Bounds on ground-state correlations in the ionic t–V model on the plaquette ladder at n = 1/2

Spinless fermions move on an infinite one-dimensional lattice with sites A, B, C and D in each cell. Each cell's bonds, with the far end's cell offset in brackets, are of three types:
  α (in plaquettes): A–B, C–D, with t = 1, V = 6
  β (in plaquettes): A–C, B–D, with t = 1, V = 6
  γ (between plaquettes): B–A(1), D–C(1), with t = 0.5, V = 3
Each site has three bonds.

  H = Σ_bonds [−t T_ij + V q_i q_j] + Σ_sites ε q_i,

with T_ij = c†_i c_j + h.c. and q_i = n_i − ½. Here ε = 2 on A and D; ε = −2 on B and C. There are n = 1/2 fermions per site, or 2 per cell, and e is the ground-state energy per site. What can be proved about ⟨q(A0)⟩ and ⟨T(A0,B0)⟩ and about other local means, in any ground state averaged over the translations and point symmetries of H? Sites are named by position, so B1 is site B of cell 1.

Bounds and proved ranges are rounded outwards (lower ends down, upper ends up), and a tiny safety margin can shift even round values. Percentages come from the printed numbers.

Averaging also over the particle–hole symmetry changes none of the means bounded here. The state's expectation values (moments) have the given density, and obey four more kinds of constraint. Minimizing and maximizing a mean over all symmetric moments that do so is a semidefinite program, whose dual certifies the range.

Positivity: ⟨O†O⟩ ≥ 0 for every O on one bond, and for all linear combinations of the following. Operators are taken from windows: those of radius 0 to 5, counted in bonds, around the sites B0 A1 hold 2, 6, 10, 14, 18 and 22 sites. The largest supplies c_i. That of radius 3 supplies n_i; c†_i c_j; c_i c_j; q_i c_j. Here a pair i, j is a bond. Adjoints are included. Positivity is also imposed for all O on the sites A0 B0 C0 D0 A1 C1. These involve 536 moments and give e ≥ −2.957892.

Energy: a ground state lies below every trial state. Uncorrelated sites, filled at random so as to minimize just the on-site terms, have energy −2.875. A Hartree–Fock state with about equal densities on equivalent sites gives e ≤ −2.957835. A matrix-product state of bond dimension 16 gives e ≤ −2.957875. So the moments' energy is held below −2.957875.

Stationarity: ⟨[H, O]⟩ = 0 for every number-conserving O. A search among O of low degree gave 24 independent equations with no new moments, raising the bound to −2.957891. Examples follow.
O = c†_i c_j − h.c., with i = B1, j = A1, gives after merging equivalent terms
  −2⟨q(A1)⟩ + 2⟨q(B1)⟩ − 4⟨T(A1,B1)⟩ − ⟨T(A1,D1)⟩ + ⟨T(B1,C1)⟩ − 0.5⟨T(A1,A2)⟩ + 0.5⟨T(B0,B1)⟩ − 6⟨q(C1) T(A1,B1)⟩ + 6⟨q(D1) T(A1,B1)⟩ + 3⟨q(A2) T(A1,B1)⟩ − 3⟨q(B0) T(A1,B1)⟩ = 0.
From the best trial state's unrounded means these terms are about 0.976, 0.976, −0.590, −0.022, −0.022, −0.002, −0.002, −0.441, −0.441, −0.216 and −0.216, which cancel to three decimals. Without stationarity, the moments found at the lowest and highest ⟨q(A0)⟩ make it 0.03 and −0.03.
O = c†_i c_j − h.c., with i = C1, j = A1, gives after merging equivalent terms
  −2⟨q(A1)⟩ + 2⟨q(B1)⟩ − 4⟨T(A1,C1)⟩ − ⟨T(A1,D1)⟩ + ⟨T(B1,C1)⟩ + 0.5⟨T(B0,C1)⟩ − 0.5⟨T(D0,A1)⟩ − 6⟨q(B1) T(A1,C1)⟩ + 6⟨q(D1) T(A1,C1)⟩ − 3⟨q(B0) T(A1,C1)⟩ + 3⟨q(D0) T(A1,C1)⟩ = 0.
From the best trial state's unrounded means these terms are about 0.98, 0.98, −0.59, −0.02, −0.02, −0.004, −0.004, −0.44, −0.44, −0.22 and −0.22, which cancel to two decimals. Without stationarity, the moments found at the lowest and highest ⟨q(A0)⟩ make it 0.03 and −0.03.
O = c†_i c_j − h.c., with i = A1, j = B0, gives after merging equivalent terms
  ⟨q(A0)⟩ − ⟨q(B0)⟩ + ⟨T(A0,A1)⟩ + 4⟨T(B0,A1)⟩ − ⟨T(B0,B1)⟩ − ⟨T(B0,C1)⟩ + ⟨T(D0,A1)⟩ − 6⟨q(A0) T(B0,A1)⟩ − 6⟨q(D0) T(B0,A1)⟩ + 6⟨q(B1) T(B0,A1)⟩ + 6⟨q(C1) T(B0,A1)⟩ = 0.
From the best trial state's unrounded means these terms are about −0.4880, −0.4880, 0.0042, 0.2393, 0.0042, 0.0088, 0.0088, 0.1765, 0.1789, 0.1765 and 0.1789, with sum 0.0001.

Stability: the state is a ground state of H − μN for some chemical potential μ, so ⟨O†[H − μN, O]⟩ ≥ 0. This is imposed for linear combinations of one-site operators from the window of radius 3. Particle–hole symmetry allows μ = 0, so they may add or remove particles. For Hermitian O it is the sum rule ⟨[O, [H, O]]⟩ ≥ 0:
  O = q(A1) gives ⟨T(A1,B1)⟩ + ⟨T(A1,C1)⟩ + 0.5⟨T(B0,A1)⟩ ≥ 0.

The table has the proved ranges as constraints are added, and then as some are weakened again.
constraints | ⟨q(A0)⟩ | ⟨T(A0,B0)⟩ | seconds
single bonds and energy | −0.4989 to 0.0763 | −0.3343 to 1.0000 | <0.1
positivity and energy | −0.4883 to −0.4876 | 0.1443 to 0.1507 | 2
+ stationarity | −0.4880 to −0.4879 | 0.1473 to 0.1476 | 2
+ stability | −0.4880 to −0.4879 | 0.1473 to 0.1476 | 2
no energy ceiling | −0.4880 to 0.4361 | −0.0001 to 0.5731 | 1
no energy ceiling and no stability | −0.4880 to 0.4361 | −0.6488 to 0.5731 | 1

With all constraints, the proved ranges are these, beside uncertified values.
mean | bonds apart | proved range | best trial state | mean field
⟨q(A0)⟩ | 0 | −0.4880 to −0.4879 | −0.4880 | −0.4880
⟨T(A0,B0)⟩ | 1 | 0.1473 to 0.1476 | 0.1474 | 0.1474
⟨T(A0,C0)⟩ | 1 | 0.1469 to 0.1471 | 0.1470 | 0.1470
⟨T(B0,A1)⟩ | 1 | 0.0597 to 0.0600 | 0.0598 | 0.0597
⟨q(A0) q(B0)⟩ | 1 | −0.2436 to −0.2435 | −0.2436 | −0.2436
⟨q(B0) q(A1)⟩ | 1 | −0.2391 to −0.2390 | −0.2390 | −0.2390
⟨q(A0) q(C0)⟩ | 1 | −0.2436 to −0.2434 | −0.2435 | −0.2435

The ranges prove, for instance, ⟨T(A0,B0)⟩ > ⟨T(A0,C0)⟩, ⟨T(A0,B0)⟩ > ⟨T(B0,A1)⟩, ⟨T(A0,C0)⟩ > ⟨T(B0,A1)⟩ and ⟨q(B0) q(A1)⟩ > ⟨q(A0) q(B0)⟩. The energy itself is known to 0.019% of the 0.082875 gained over the uncorrelated sites: −2.957891 ≤ e ≤ −2.957875.